Nucleation of superconductivity in a film in a reversing magnetic field

The linearized Ginzburg–Landau operator H = −∂²/∂x² + (−i∂/∂y − A(x))² acts in the continuum strip, with ψ = 0 at x = 0 and ∂ψ/∂x = 0 at x = 3. The field B = A′ is 0.5 for 0 < x < 1, −0.5 for 1 < x < 2.5 and 0 for 2.5 < x < 3, and A(0) = 0. Enclose E, the bottom of the spectrum.

Bounds are rounded outwards (lower ones down, upper ones up), and the least values of G and the parabolas' minima are rounded down. Gaps come from the printed numbers.

Here A = ½x, −½x + 1 and −0.25 in turn. For ψ = e^(iky)f(x), the potential for f is (A − k)², with lowest level E(k).

From above, take f = 7x − x² on 0 < x < 3.
x | ∫f² | ∫f′² | ∫Af² | ∫A²f²
0 to 1 | 391/30 | 109/3 | 577/120 | 799/420
1 to 2.5 | 9999/80 | 39/2 | 8847/1280 | 99891/17920
2.5 to 3 | 16339/240 | 7/6 | −16339/960 | 16339/3840
The best k is ⟨A⟩ ≈ −0.0257, with energy 0.2766 + 0.0569 − 0.0007, so E ≤ 0.333.

At k = 0, for any continuous F, expanding ∫(f′ + Ff)² ≥ 0 bounds E(k) by the least of G = F′ − F² + A².
x | F | G | least
0 to 0.25 | −2 + 4.2x | 0.2 + 16.8x − 17.39x² | 0.200
0.25 to 0.5 | −1.22 + 1.08x | −0.4084 + 2.6352x − 0.9164x² | 0.193
0.5 to 0.75 | −0.98 + 0.6x | −0.3604 + 1.176x − 0.11x² | 0.200
0.75 to 1 | −0.8 + 0.36x | −0.28 + 0.576x + 0.1204x² | 0.219
1 to 1.25 | −0.68 + 0.24x | 0.7776 − 0.6736x + 0.1924x² | 0.236
1.25 to 1.5 | −0.68 + 0.24x | 0.7776 − 0.6736x + 0.1924x² | 0.200
1.5 to 1.75 | −0.74 + 0.28x | 0.7324 − 0.5856x + 0.1716x² | 0.232
1.75 to 2 | −0.67 + 0.24x | 0.7911 − 0.6784x + 0.1924x² | 0.193
2 to 2.25 | −0.67 + 0.24x | 0.7911 − 0.6784x + 0.1924x² | 0.203
2.25 to 2.5 | −0.58 + 0.2x | 0.8636 − 0.768x + 0.21x² | 0.198
2.5 to 2.75 | −0.48 + 0.16x | −0.0079 + 0.1536x − 0.0256x² | 0.216
2.75 to 3 | −0.48 + 0.16x | −0.0079 + 0.1536x − 0.0256x² | 0.220
The boundary term has the right sign, as F(3) = 0 ≤ 0, so E(0) ≥ 0.193, against an uncertified estimate of 0.330.

A ranges from −0.25 to 0.5, and beyond those k the potential only rises. In between, E(k) − k² is a minimum of functions linear in k, so it's concave and lies above its chords. Fine step potentials bound E(k) at each node:
k | E(k) ≥ | parabola below E back to the last node (rounded) | its minimum
−0.25 | 0.370 | – | –
0 | 0.329 | k² + 0.0860k + 0.3290 | 0.327 at −0.04
0.5 | 0.587 | k² + 0.0160k + 0.3290 | 0.329 at 0
The weakest stretch, −0.25 to 0, gives E ≥ 0.327.

Finite elements at k = −0.036 give E ≤ 0.328345. Adding nodes where the bound is weakest, with each E(k) bounded to five places:
nodes | weakest k | lower | gap/max abs(B) | seconds
2 | −0.02 | 0.317 | 0.023 | 0.05
4 | −0.03 | 0.328285 | 1.2e-4 | 0.09
5 | −0.04 | 0.328324 | 4.2e-5 | 0.1
With 5 nodes, the parabolas stay above the unrounded upper bound outside [−0.05, −0.03], so any minimizing k lies there.

At k = −0.036, ⟨x⟩ ≈ 2.13, ⟨(A − k)²⟩ ≈ 0.0532 and E″ ≈ 1.8, and the regions hold 0.05197, 0.61345 and 0.33458 of the state (uncertified).